Onsager's bound for 162 ions in a round harmonic trap

162 classical point ions move in three dimensions: 12 of kind A (charge q = 1, stiffness s = 1), 50 of kind B (charge q = 1, stiffness s = 2), 50 of kind C (charge q = 1, stiffness s = 3) and 50 of kind D (charge q = 1, stiffness s = 4). A pair at distance r has the energy qq′/r, and the trap gives each particle qsρ²/2, where ρ is its distance from the centre. Enclose the lowest energy E₀.

Bounds are rounded outwards (lower ones down, upper ones up). Percentage gaps come from the printed bounds.

Onsager's idea is to smear each charge over a ball of radius a. By Newton's theorem that can only lower the repulsions, and it adds the self-energy 3q²/(5a). The result is a charged fluid, whose energy is convex in its density, so it can't lie below the fluid's equilibrium.

The fluid. A layer that encloses the charge y balances at ρ³ = y/s, and adds (3/2)(sy²)^(1/3) per unit charge, whose integral is 0.9(sy⁵)^(1/3). Stiffer kinds lie inside, with empty gaps between them.
kind | y | ρ | energy
D | 0 to 50 | 0 to 2.321 | 969.50
C | 50 to 100 | 2.554 to 3.218 | 1915.66
B | 100 to 150 | 3.684 to 4.217 | 2358.83
A | 150 to 162 | 5.313 to 5.451 | 521.59
The total is 5765.58.

Smearing also raises a particle's trap energy by (3/10)qsa². The two costs are least at a³ = q/s, when the ball has the fluid's density, and then total 0.9q²/a. The table uses the unrounded a.
kind | a | cost each | cost in all
A | 1 | 0.9 | 10.80
B | 0.7937 | 1.13393 | 56.70
C | 0.6934 | 1.29802 | 64.90
D | 0.63 | 1.42866 | 71.43
Subtracting 203.83 gives E₀ ≥ 5561.7.

The best of 89 numerical descents gives 5561.7 ≤ E₀ ≤ 5583.5. Its particles lie at these ρ:
kind | fluid | crystal | 2a | median distance to the nearest particle of any kind
A | 5.31–5.45 | 12 at 5.30–5.32 | 2.00 | 2.17
B | 3.68–4.22 | 50 at 3.90–3.94 | 1.59 | 1.47
C | 2.55–3.22 | 50 at 2.85–2.91 | 1.39 | 1.23
D | 0.00–2.32 | 10 at 0.90–1.01, 40 at 1.79–1.98 | 1.26 | 1.03

Overlapping balls account for 0.9% of the gap (uncertified, from unrounded values): 40 BC pairs within 1.49, the closest at 1.35 (under 0.1%); 24 CC pairs within 1.39, the closest at 1.27 (under 0.1%); 99 CD pairs within 1.32, the closest at 1.17 (under 0.1%) and 172 DD pairs within 1.26, the closest at 0.99 (0.9%). The rest is the smeared crystal's energy above the fluid's. Relative to the correlation energy, 182.1, by which the crystal undercuts the 5765.58 of the fluid, the gap is 12%. Other shapes, each at its best size, do no better:
smearing | lower bound | gap
hollow spheres | 5551.5 | 18%
Gaussian clouds | 5554.8 | 16%
balls of one radius, 0.705 | 5558.8 | 14%

By the virial theorem the trap holds a third of E₀, so in any ground state its energy is between 1853.9 and 1861.2.